Temple's bound for He₄H₅¹²⁺ as a piece of the square lattice

Nuclei 1–9, of charges 2, 1, 2, 1, 1, 1, 2, 1, 2, are fixed in the xy plane at (0,2), (1,2), (2,0), (2,1), (2,2), (2,3), (2,4), (3,2) and (4,2), in units of 1.2. An electron in ℝ³, at distances r₁, …, r₉ from them, has H = −½Δ − 2/r₁ − 1/r₂ − 2/r₃ − 1/r₄ − 1/r₅ − 1/r₆ − 2/r₇ − 1/r₈ − 2/r₉ in atomic units. We enclose its ground energy E from a trial function's mean ⟨H⟩ and variance σ².

Bounds are rounded outwards (lower ones down, upper ones up), and gaps come from the printed numbers. Each basis's ⟨H⟩ and Eckart's numerator are rounded up, and ρ and Eckart's denominator down.

The point group D₄h makes the sites within {1,3,7,9} and {2,4,6,8} equivalent. The distances, which the sums use unrounded, are
site | to 1,3,7,9 | to 2,4,6,8 | to 5 | others' charge/distance, summed | ⟨H⟩ in its 1s orbital
1 | 3.39 (×2), 4.8 | 1.2, 2.68 (×2), 3.6 | 2.4 | 3.87 | −5.84
2 | 1.2, 2.68 (×2), 3.6 | 1.70 (×2), 2.4 | 1.2 | 6.14 | −6.00
5 | 2.4 (×4) | 1.2 (×4) | – | 6.67 | −6.41

The ground state has no node, so the group leaves it unchanged, and all trial functions below are invariant too. If ρ is at most the next level of that symmetry, then ⟨(H−E)(H−ρ)⟩ ≥ 0, so E ≥ ⟨H⟩ − σ²/(ρ − ⟨H⟩) once ⟨H⟩ < ρ. Birman–Schwinger with N Sturmian shells on each of the 9 sites and a bounded tail certifies these floors under the first three such levels:
N | lowest | second | third | time
2 | −16.1 | −12.7 | −12.5 | 20 ms
4 | −9.03 | −7.62 | −6.30 | 20 ms
6 | −7.22 | −6.74 | −4.96 | 30 ms
8 | −7.07 | −6.18 | −4.54 | 70 ms
12 | −7.04 | −5.93 | −4.34 | 0.3 s
18 | −7.032 | −5.876 | −4.285 | 3.7 s
So take ρ = −5.88.

As a first trial function u, add up
e^(−rᵢ²) + 2e^(−6rᵢ²) for i = 1,3,7,9;
4e^(−rᵢ²) + 3e^(−6rᵢ²) for i = 2,4,6,8;
10e^(−r₅²) + 5e^(−6r₅²).
With T = −½Δ and V = T − H, normalized u has ⟨T⟩ = 1.14, ⟨V⟩ = 8.15, ‖Tu‖² = 3.8056, 2⟨Tu,Vu⟩ = 23.3314 and ⟨V²⟩ = 69.6427. So ⟨H⟩ is in [−7.02, −7.01] and σ² = ‖Hu‖² − ⟨H⟩² ≈ 3.8056 − 23.3314 + 69.6427 − 49.1742, from unrounded integrals, is at most 0.943, which gives E ≥ −7.02 − 0.943/1.13 ≥ −7.86.

Now give each site Gaussians with exponents 0.05×2.5ʲ, j = 0–31 for s, 1–10 for p, 1–6 for d and 2–4 for f, and keep their combinations of that symmetry; the interval integrals take 19 s. Temple uses the Ritz vector, and Lehmann's bound is Temple's maximized over the basis, which grows in j or in angular momentum, whichever gives the smaller σ². The split is the percentage of σ² within 0.08 of a site, from 0.08 to 0.8, and beyond 0.8 (uncertified).
basis | size | ⟨H⟩ | σ² ≤ | split | Temple | Lehmann | its gap/(−E)
s, j≤3 | 12 | −6.934 | 1.29 | 36/52/12 | −8.16 | −8.04 | 16%
s, j≤6 | 21 | −7.023 | 0.686 | 82/17/1 | −7.63 | −7.48 | 6.5%
s, j≤10 | 33 | −7.025 | 0.175 | 72/24/4 | −7.18 | −7.15 | 1.8%
s, j≤15 | 48 | −7.0259 | 0.0674 | 29/62/9 | −7.085 | −7.070 | 0.63%
sp, j≤15 | 68 | −7.0284 | 0.0270 | 56/34/10 | −7.052 | −7.046 | 0.25%
spd, j≤15 | 98 | −7.02922 | 0.0137 | 98/1/1 | −7.0412 | −7.0389 | 0.14%
spd, j≤20 | 113 | −7.02922 | 0.00159 | 87/9/4 | −7.0307 | −7.0305 | 0.018%
spd, j≤25 | 128 | −7.029222 | 0.000363 | 42/40/18 | −7.02954 | −7.02950 | 0.0040%
spdf, j≤25 | 140 | −7.029228 | 0.000224 | 65/25/10 | −7.02943 | −7.02941 | 0.0026%
spdf, j≤31 | 158 | −7.0292287 | 9.33×10⁻⁵ | 16/61/23 | −7.029310 | −7.029301 | 0.0010%
In the last row Temple's bound is 9.33×10⁻⁵/1.15 ≈ 8.1×10⁻⁵ under ⟨H⟩, and beats the Sturmian floor −7.032.

Raising the top exponent from 46566 to 4.5×10⁶ divides σ² by 8.6 and lifts Temple's bound by 0.011, while the unrounded ⟨H⟩ moves by 1×10⁻⁸. A missing cusp costs variance in proportion to (charge × ψ)² at the site. The best ψ has |ψ| = 0.19 at {1,3,7,9}, |ψ| = 0.37 at {2,4,6,8} and |ψ| = 0.71 at {5}, which, counting every site, predicts shares of 35%, 34% and 31%; within 0.08 of the sites, the row spd, j≤15 has 35%, 34% and 31%.

Leaving out some of the 158 functions moves the two unrounded bounds as follows:
left out | ⟨H⟩ rises by | Lehmann falls by
j>10 | 1.0×10⁻⁵ | 0.083
exponents up to 0.125 | 1.2×10⁻⁶ | 7.3×10⁻⁶
p | 0.00049 | 0.0089
d | 0.00057 | 0.0069
f | 6.3×10⁻⁶ | 8.8×10⁻⁵
those on {1,3,7,9} | 0.010 | 0.0038
those on {2,4,6,8} | 0.026 | 0.37
those on {5} | 0.015 | 0.039

The second level's floor from N = 4, −7.62, is under E itself and can't serve as ρ. With ρ = −6.74 from N = 6, Temple's last gap would be 0.00032 in place of 8.1×10⁻⁵. Ignoring symmetry, ρ couldn't exceed the first excited level, about −6.306 (uncertified), which would widen the gap at least 1.5-fold. Lehmann's method with two levels under ρ = −4.29 gives E ≥ −7.029259. Its floor for the second level of this symmetry, with the second Ritz value, puts that level in [−5.85396, −5.85381], which is [1.17526, 1.17545] above E. By Eckart's inequality, at most (⟨H⟩ − E)/(ρ − E) ≤ 3.1×10⁻⁵/1.14 ≤ 2.8×10⁻⁵ of the last Ritz vector's squared norm lies outside the true state. Altogether −7.029259 ≤ E ≤ −7.0292287.